Ising model on the Cairo pentagonal lattice: how to share the energy among clusters

The infinite Cairo pentagonal lattice has sites (0,0), (4,4) of type A and (1,−3), (−3,−1), (3,1), (−1,3) of type B, repeated with periods (8,0) and (0,8), with metric R² = x² + y². Each site has a spin σ = ±1, and H = Σ J σᵢσⱼ − Σ h σᵢ, counting each pair once, with couplings labelled by symmetry class.

class | R² | example | pairs per site
1 | 8 | (5,−1) to (3,1), B–B | 1/3
2 | 10 | (0,0) to (3,1), A–B | 4/3
3 | 20 | (3,1) to (−1,3), B–B | 4/3
4 | 26 | (0,0) to (1,5), A–B | 4/3

Bound the ground-state energy per site, E₀, for (J₁, J₂, J₃, J₄, h) = (5, −2, 1, 5, 3), (4, 1, 1, 2, 3) and (4, 1, 1, 2, 6).

With spatial averages M = ⟨σ⟩ and C = ⟨σᵢσⱼ⟩, the energy per site is E = (1/3)J₁C₁ + (4/3)J₂C₂ + (4/3)J₃C₃ + (4/3)J₄C₄ − (1/3)hM_A − (2/3)hM_B. If a cluster's energy ε averages to E over its symmetry images, then E₀ ≥ min ε. Equal shares divide each coefficient by the number of such terms in the cluster. Optimized shares, from a linear program, move weight between terms that are congruent under the lattice's symmetries. Consistent marginals also allow differences of congruent products that are not in H, which average to zero too. Every bound is checked exactly on all states. The clusters need not be nested, and a site's letter also stands for its value.

sites | cluster | terms in M_A, M_B, C₁, C₂, C₃, C₄ | states up to symmetry
5 | a (0,0), b (3,1), c (−1,3), d (4,4), e (1,5) | 2, 3, 1, 4, 2, 2 | 20
8 | a (4,−4), b (1,−3), c (5,−1), d (0,0), e (8,0), f (3,1), g (7,3), k (4,4) | 4, 4, 1, 8, 4, 4 | 84
10 | a (−1,−5), b (4,−4), c (1,−3), d (5,−1), e (0,0), f (8,0), g (3,1), k (7,3), l (4,4), m (9,5) | 4, 6, 3, 8, 4, 8 | 312
12 | a (7,−5), b (4,−4), c (1,−3), d (9,−3), e (5,−1), f (0,0), g (8,0), k (3,1), l (−1,3), m (7,3), o (4,4), p (1,5) | 4, 8, 3, 12, 8, 8 | 1104

The 5-site cluster can be checked by hand. The table below lists its states up to symmetry, with their sums of the terms in M_A, M_B, C₁, C₂, C₃, C₄, and their energies.
For (5, −2, 1, 5, 3), equal shares for (M_A, M_B, C₁, C₂, C₃, C₄) are (−1/2, −2/3, 5/3, −2/3, 2/3, 10/3), which gives ε₁ ≥ −31/3. Adding −(1/12)(c + e) + (1/6)b + (23/36)(ac + de) − (23/36)(ab + bd), which averages to 0, gives ε₁′ ≥ −80/9.
For (4, 1, 1, 2, 3), equal shares are (−1/2, −2/3, 4/3, 1/3, 2/3, 4/3), which gives ε₂ ≥ −4. Adding −(1/12)(c + e) + (1/6)b + (7/36)(ac + de) − (7/36)(ab + bd), which averages to 0, gives ε₂′ ≥ −31/9.
For (4, 1, 1, 2, 6), equal shares are (−1, −4/3, 4/3, 1/3, 2/3, 4/3), which gives ε₃ ≥ −14/3. Adding −(5/18)(c + e) + (5/9)b + (1/6)(ac + de) − (1/6)(ab + bd), which averages to 0, gives ε₃′ ≥ −34/9.

abcde | sums of its terms | 6ε₁ | 9ε₁′ | 6ε₂ | 9ε₂′ | 3ε₃ | 9ε₃′
+++++ | 2, 3, 1, 4, 2, 2 | 24 | 36 | 22 | 33 | 2 | 6
++++− | 2, 1, −1, 2, 0, 0 | −28 | −52 | −14 | −23 | −12 | −34
+++−+ | 0, 3, 1, 0, 2, 0 | 6 | 9 | 4 | 6 | −4 | −12
+++−− | 0, 1, −1, 2, 0, −2 | −62 | −80 | −24 | −31 | −14 | −34
++−+− | 2, −1, 1, 0, −2, −2 | −40 | −80 | −18 | −31 | −10 | −26
++−−+ | 0, 1, −1, −2, 0, 2 | 34 | 41 | 0 | −2 | −2 | −4
++−−− | 0, −1, 1, 0, −2, 0 | 6 | 12 | 4 | 9 | 4 | 22
+−+++ | 2, 1, 1, 0, −2, 2 | 32 | 68 | 6 | 13 | −2 | −10
+−++− | 2, −1, −1, −2, 0, 0 | −4 | 4 | −14 | −19 | −8 | −26
+−+−+ | 0, 1, 1, 0, −2, 0 | −2 | −6 | −4 | −9 | −4 | −22
+−+−− | 0, −1, −1, 2, 0, −2 | −54 | −71 | −16 | −22 | −6 | −20
+−−+− | 2, −3, 1, −4, 2, −2 | 0 | 0 | −2 | −3 | 2 | 6
+−−−+ | 0, −1, −1, −2, 0, 2 | 42 | 50 | 8 | 7 | 6 | 10
+−−−− | 0, −3, 1, 0, 2, 0 | 30 | 45 | 28 | 42 | 20 | 60
−++−+ | −2, 3, 1, −4, 2, −2 | −12 | −18 | −14 | −21 | −10 | −30
−++−− | −2, 1, −1, −2, 0, 0 | 0 | 13 | −10 | −10 | −4 | −4
−+−−− | −2, −1, 1, 0, −2, 2 | 52 | 104 | 26 | 49 | 18 | 70
−−+−+ | −2, 1, 1, 0, −2, −2 | −36 | −80 | −14 | −31 | −6 | −34
−−+−− | −2, −1, −1, 2, 0, 0 | −8 | −25 | 6 | 4 | 8 | 16
−−−−− | −2, −3, 1, 4, 2, 2 | 60 | 90 | 58 | 87 | 38 | 114

For (5, −2, 1, 5, 3), take σ = −1 only at (−3,−1), (3,1), (7,3), (4,4), (1,5), with periods (8,8), (8,−8) (12-site cell). Its moments (M_A, M_B, C₁, C₂, C₃, C₄) are (1/2, 0, −1, 1/2, 0, −1/2), so E₀ ≤ −41/6. The table gives a lowest state of each cluster under equal shares, and its lower bounds. Gaps, in brackets, are relative to the ordering energy (a uniformly random configuration’s energy minus this one’s), 41/6. An entry “same” repeats the bound to its left.

sites | lowest state | equal | optimized | marginals
5 | +++−− | −31/3 (51%) | −80/9 (30%) | same
8 | +++−+−+− | −32/3 (56%) | −80/9 (30%) | −41/6
10 | −++−++−++− | −80/9 (30%) | −41/6 | same
12 | +++−+++−++−− | −22/3 (7.3%) | −41/6 | same

So E₀ = −41/6. On 5 sites equal shares pick +++−−, which, averaged over the cluster's symmetries, gives ⟨ab⟩ = 0 but ⟨ac⟩ = 1, although these are congruent. On 8 sites optimized shares still allow +++−+−+− (2/3) and −−+−−+−− (1/3), which give ⟨ae⟩ = 1 but ⟨ad⟩ = −1/3.

For (4, 1, 1, 2, 3), take σ = −1 only where y ≡ 0, 3, 4, 7, 11, 13, 17, 20, 21 mod 24 (18-site cell). Its moments are (0, 0, −1/3, 0, −1/3, −2/3), so E₀ ≤ −8/3. Gaps, in brackets, are relative to the ordering energy, 8/3.

sites | lowest state | equal | optimized | marginals
5 | +++−− | −4 (50%) | −31/9 (29%) | same
8 | +++−+−+− | −13/3 (63%) | −31/9 (29%) | −8/3
10 | −++−++−++− | −43/9 (79%) | −8/3 | same
12 | +++−+−+−++−+ | −32/9 (33%) | −8/3 | same

So E₀ = −8/3.

For (4, 1, 1, 2, 6), take σ = −1 on type A and σ = +1 on type B. Its moments are (−1, 1, 1, −1, 1, −1), so E₀ ≤ −10/3. Gaps, in brackets, are relative to the ordering energy, 10/3.

sites | lowest state | equal | optimized | marginals
5 | +++−− | −14/3 (40%) | −34/9 (13%) | same
8 | +++−+−+− | −16/3 (60%) | −34/9 (13%) | −10/3
10 | −++−++−++− | −46/9 (53%) | −10/3 | same
12 | +++−+−+−++−+ | −41/9 (37%) | −10/3 | same

So E₀ = −10/3. On 5 sites equal shares pick +++−−, which gives ⟨b⟩ = 1 but ⟨c⟩ = 0. On 8 sites optimized shares still allow +++−+−+− (2/3) and −−+−−+−− (1/3), which give ⟨ace⟩ = 1/3 but ⟨abd⟩ = −1.

The linear programs for the two largest clusters took 0.1 s on 10 sites and 0.4 s on 12 sites.